Landau levels with both Rashba and Dresselhaus coupling

An electron in the continuum plane has H = ½π² + (σ_xπ_y − σ_yπ_x) + 0.3(σ_xπ_x − σ_yπ_y) − 0.1σ_z, with π = p + ½(−y, x) for a field B = 1, Pauli matrices σ and ħ = m = e = 1. With n the Landau index, the parity (−1)ⁿσ_z is conserved. Enclose E, the lowest Landau level of parity +1.

Bounds, including intermediate ones, are rounded outwards (lower ones down, upper ones up). Relative gaps and percentages come from the printed numbers.

The state (n, σ_z) has energy (n + ½) − 0.1σ_z. The Rashba term joins (n, ↑) to (n + 1, ↓), with the squared element 2·1·1²(n + 1) = 2(n + 1). The Dresselhaus term joins (n, ↓) to (n + 1, ↑), with 0.18(n + 1). The sector is a chain with energies aᵢ and bonds bᵢ from i to i + 1:
i | n, spin | aᵢ | bᵢ²
0 | 0, ↑ | 0.4 | 2
1 | 1, ↓ | 1.6 | 0.36
2 | 2, ↑ | 2.4 | 6
3 | 3, ↓ | 3.6 | 0.72
4 | 4, ↑ | 4.4 | 10
5 | 5, ↓ | 5.6 | 1.08
6 | 6, ↑ | 6.4 | 14
7 | 7, ↓ | 7.6 | 1.44
8 | 8, ↑ | 8.4 | 18
9 | 9, ↓ | 9.6 | 1.8

Completing the square on the lowering operator leaves 0.5 − 0.1 − 2 = −1.6 for ↑ and 0.5 + 0.1 − 0.18 = 0.42 for ↓, so H ≥ −1.6.

Cutting the chain gives upper bounds. For lower bounds, Cauchy–Schwarz trades each bond b of the tail for shifts −w and −b²/w of its two sites. If the tail then stays above ε, there are at most as many levels below ε as negative pivots dᵢ = aᵢ − ε − bᵢ²/dᵢ₊₁.

Keep 4 sites, with w alternating between 0.24 and 2 from b₃ on. Site 4 becomes 4.4 − 2 − 0.72/0.24 ≥ −0.6000, and site 5 becomes 5.6 − 0.24 − 10/2 ≥ 0.3600. Every two sites these rise by 0.50 and 0. At ε = −0.6133:
  d₃ = 4.2133 − 0.24 ≈ 3.9733
  d₂ = 3.0133 − 6/3.9733 ≈ 1.50322
  d₁ = 2.2133 − 0.36/1.50322 ≈ 1.973814
  d₀ = 1.0133 − 2/1.973814 ≈ 0.000033
With no negative pivots, E ≥ −0.6133. The plain cut at ε = −0.6091 has
  d₃ = 4.2091
  d₂ = 3.0091 − 6/4.2091 ≈ 1.583617
  d₁ = 2.2091 − 0.36/1.583617 ≈ 1.981772
  d₀ = 1.0091 − 2/1.981772 ≈ −0.000098
With one negative pivot, E ≤ −0.6091.

Keep 8 sites, with w alternating between 0.21 and 2 from b₇ on. Site 8 becomes 8.4 − 2 − 1.44/0.21 ≥ −0.45714286, and site 9 becomes 9.6 − 0.21 − 18/2 ≥ 0.39000000. Every two sites these rise by 0.29 and 0. At ε = −0.61280790:
  d₇ = 8.2128079 − 0.21 ≈ 8.0028
  d₆ = 7.0128079 − 14/8.0028 ≈ 5.26342
  d₅ = 6.2128079 − 1.08/5.26342 ≈ 6.007618
  d₄ = 5.0128079 − 10/6.007618 ≈ 3.348255
  d₃ = 4.2128079 − 0.72/3.348255 ≈ 3.9977705
  d₂ = 3.0128079 − 6/3.9977705 ≈ 1.51197137
  d₁ = 2.2128079 − 0.36/1.51197137 ≈ 1.9747081534
  d₀ = 1.0128079 − 2/1.9747081534 ≈ 0.0000000091
With no negative pivots, E ≥ −0.61280790. The plain cut at ε = −0.61280732 has
  d₇ = 8.21280732
  d₆ = 7.01280732 − 14/8.21280732 ≈ 5.3081526928
  d₅ = 6.21280732 − 1.08/5.3081526928 ≈ 6.0093467071
  d₄ = 5.01280732 − 10/6.0093467071 ≈ 3.3487329227
  d₃ = 4.21280732 − 0.72/3.3487329227 ≈ 3.9978006244
  d₂ = 3.01280732 − 6/3.9978006244 ≈ 1.5119821004
  d₁ = 2.21280732 − 0.36/1.5119821004 ≈ 1.9747092632
  d₀ = 1.01280732 − 2/1.9747092632 ≈ −0.0000000017
With one negative pivot, E ≤ −0.61280732.

In exact arithmetic, with gaps relative to the cyclotron energy 1:
sites | first w | lower | upper | relative gap | seconds
1 | 2 | −1.7 | 0.5 | 2.2 | 0.03
2 | 0.35 | −0.66 | −0.53 | 0.13 | 0.03
3 | 2 | −0.650 | −0.574 | 0.076 | 0.04
4 | 0.24 | −0.6133 | −0.6091 | 0.0042 | 0.03
5 | 2 | −0.6133 | −0.6115 | 0.0018 | 0.03
6 | 0.22 | −0.612813 | −0.612743 | 7.0e-5 | 0.04
8 | 0.21 | −0.61280790 | −0.61280732 | 5.8e-7 | 0.04
10 | 0.2 | −0.6128078650 | −0.6128078622 | 2.8e-9 | 0.03

The eigenstate's weights on sites 0 to 7 are about 0.6148, 0.3153, 0.0497, 0.0186, 0.0012, 3.3e-4, 1.3e-5 and 2.8e-6 (uncertified). They give ⟨σ_z⟩ ≈ 0.331. Second-order perturbation theory from site 0 gives 0.4 − 2/1.2 ≈ −1.267, which is below the best lower bound by 65% of 1.

The first three levels of each parity:
parity | level | lower | upper
+1 | 1 | −0.61281 | −0.61280
+1 | 2 | 0.34454 | 0.34455
+1 | 3 | 1.62613 | 1.62614
−1 | 1 | −0.31153 | −0.31152
−1 | 2 | 0.65089 | 0.65090
−1 | 3 | 1.02112 | 1.02113
The ground level has parity +1, and the first gap lies between 0.30127 and 0.30129, against 0.2 without spin–orbit coupling.